Rabi model with a Kerr term: bounds on ⟨a†a⟩

A doublet (σz = ±1, σ₊ = σ₋† = |↑⟩⟨↓|) couples to an untruncated oscillator a. In units of a's quantum,
H = a†a + 0.1σz + 0.5a†²a² + 0.8(a + a†)(σ₊ + σ₋).
Enclose ⟨a†a⟩ in the lowest of the states that H connects to |0,↓⟩ (no quanta).

Bounds are rounded outwards (lower ones down, upper ones up), and pivots are rounded down. Widths come from the printed numbers.

aσ₊ annihilates |0,↓⟩, and a†σ₊ and a†σ₋ alternately generate |0,↓⟩, |1,↑⟩, |2,↓⟩, |3,↑⟩, |4,↓⟩, …. In this chain d(n) = ⟨n|H|n⟩ and β(n) = ⟨n−1|H|n⟩², counting sites from 0.
|2j,↓⟩: d(2j) = 2j − 0.1 + 0.5(2j)(2j−1) = 2j² + j − 0.1, β(2j) = 0.64(2j).
|2j+1,↑⟩: d(2j+1) = (2j+1) + 0.1 + 0.5(2j+1)(2j) = 2j² + 3j + 1.1, β(2j+1) = 0.64(2j+1).
Thus d = −0.1, 1.1, 2.9, 6.1, 9.9, 15.1, 20.9, 28.1, … and β = 0, 0.64, 1.28, 1.92, 2.56, 3.2, 3.84, 4.48, ….

The lowest state is a trial state for H + εa†a, whose lowest level therefore obeys E(ε) ≤ E(0) + ε⟨a†a⟩. So E(0) is needed from above, and E(±ε) from below. The state ψ = (100, −62, 22, −5, 1) has Σψ² = 14354 and Σdψ² = −1000 + 4228.4 + 1403.6 + 152.5 + 9.9 = 4794.4, and the links subtract 2(6200√0.64 + 1364√1.28 + 110√1.92 + 5√2.56) ≥ 13327.2, so ⟨H⟩ ≤ (4794.4 − 13327.2)/14354 ≤ −0.5944. Its own value of a†a, (3844 + 968 + 75 + 4)/14354 ≈ 0.341, is no bound.

For ε = 0.05, d(2j) = 2j² + 1.1j − 0.1 and d(2j+1) = 2j² + 3.1j + 1.15. For any weight q > 0, a link can lower the energy by at most qψ(n)² + (β/q)ψ(n−1)², by a completed square. So H ≥ diag R, with R(n) = d(n) − q(n) − β(n+1)/q(n+1) and q(0) = 0. The weights q(2j) = 2(2j) and q(2j+1) = 2(2j+1) give
R(2j) = 2j² + 1.1j − 0.1 − 2(2j) − 0.32 = 2j² − 2.9j − 0.42,
R(2j+1) = 2j² + 3.1j + 1.15 − 2(2j+1) − 0.32 = 2j² − 0.9j − 1.17.
Beyond site 4, R(n) ≥ R(5) = 5.03 ≥ x = −0.5782, so there the pivots of H − x, eliminated inwards by p(n) = d(n) − x − β(n+1)/p(n+1), are at least q(n). From q(5) = 10, rounding down:
p(4): 10.6782 − 3.2/10 → 10.3582
p(3): 6.8282 − 2.56/10.3582 → 6.581
p(2): 3.5782 − 1.92/6.581 → 3.2864
p(1): 1.7282 − 1.28/3.2864 → 1.3387
p(0): 0.4782 − 0.64/1.3387 → 0.0001
All are positive, so E(0.05) ≥ −0.5782.

For ε = −0.05, d(2j) = 2j² + 0.9j − 0.1 and d(2j+1) = 2j² + 2.9j + 1.05. The same q gives R(2j) = 2j² − 3.1j − 0.42 and R(2j+1) = 2j² − 1.1j − 1.27. Beyond site 4, R(n) ≥ R(5) = 4.53 ≥ x = −0.6121, and from q(5) = 10:
p(4): 10.3121 − 3.2/10 → 9.9921
p(3): 6.5621 − 2.56/9.9921 → 6.3058
p(2): 3.4121 − 1.92/6.3058 → 3.1076
p(1): 1.6621 − 1.28/3.1076 → 1.2502
p(0): 0.5121 − 0.64/1.2502 → 0.0001
So E(−0.05) ≥ −0.6121.

Hence ⟨a†a⟩ ≥ (−0.5782 + 0.5944)/0.05 = 0.324 and ⟨a†a⟩ ≤ (−0.5944 + 0.6121)/0.05 = 0.354. With more digits in the energies, and ⟨a†a⟩ ≈ 0.338 as the scale:
last site kept | ε | lower | upper | width/⟨a†a⟩
2 | ±0.1 | 0.21 | 0.46 | 0.74
2 | ±0.01 | −0.65 | 1.32 | 5.8
2 | ±0.001 | −9.5 | 10.2 | 58
4 | ±0.1 | 0.319 | 0.360 | 0.12
4 | ±0.01 | 0.3353 | 0.3417 | 0.019
4 | ±0.001 | 0.326 | 0.351 | 0.074
7 | ±0.1 | 0.319 | 0.360 | 0.12
7 | ±0.01 | 0.3364 | 0.3405 | 0.012
7 | ±0.001 | 0.33823 | 0.33864 | 0.0012

The curvature −E″(0) ≈ 0.39 adds about 0.39|ε| to the width at small ε, while errors in the energies are divided by |ε|. From the row with last site 7 and ε = ±0.001, 0.33823 ≤ ⟨a†a⟩ ≤ 0.33864.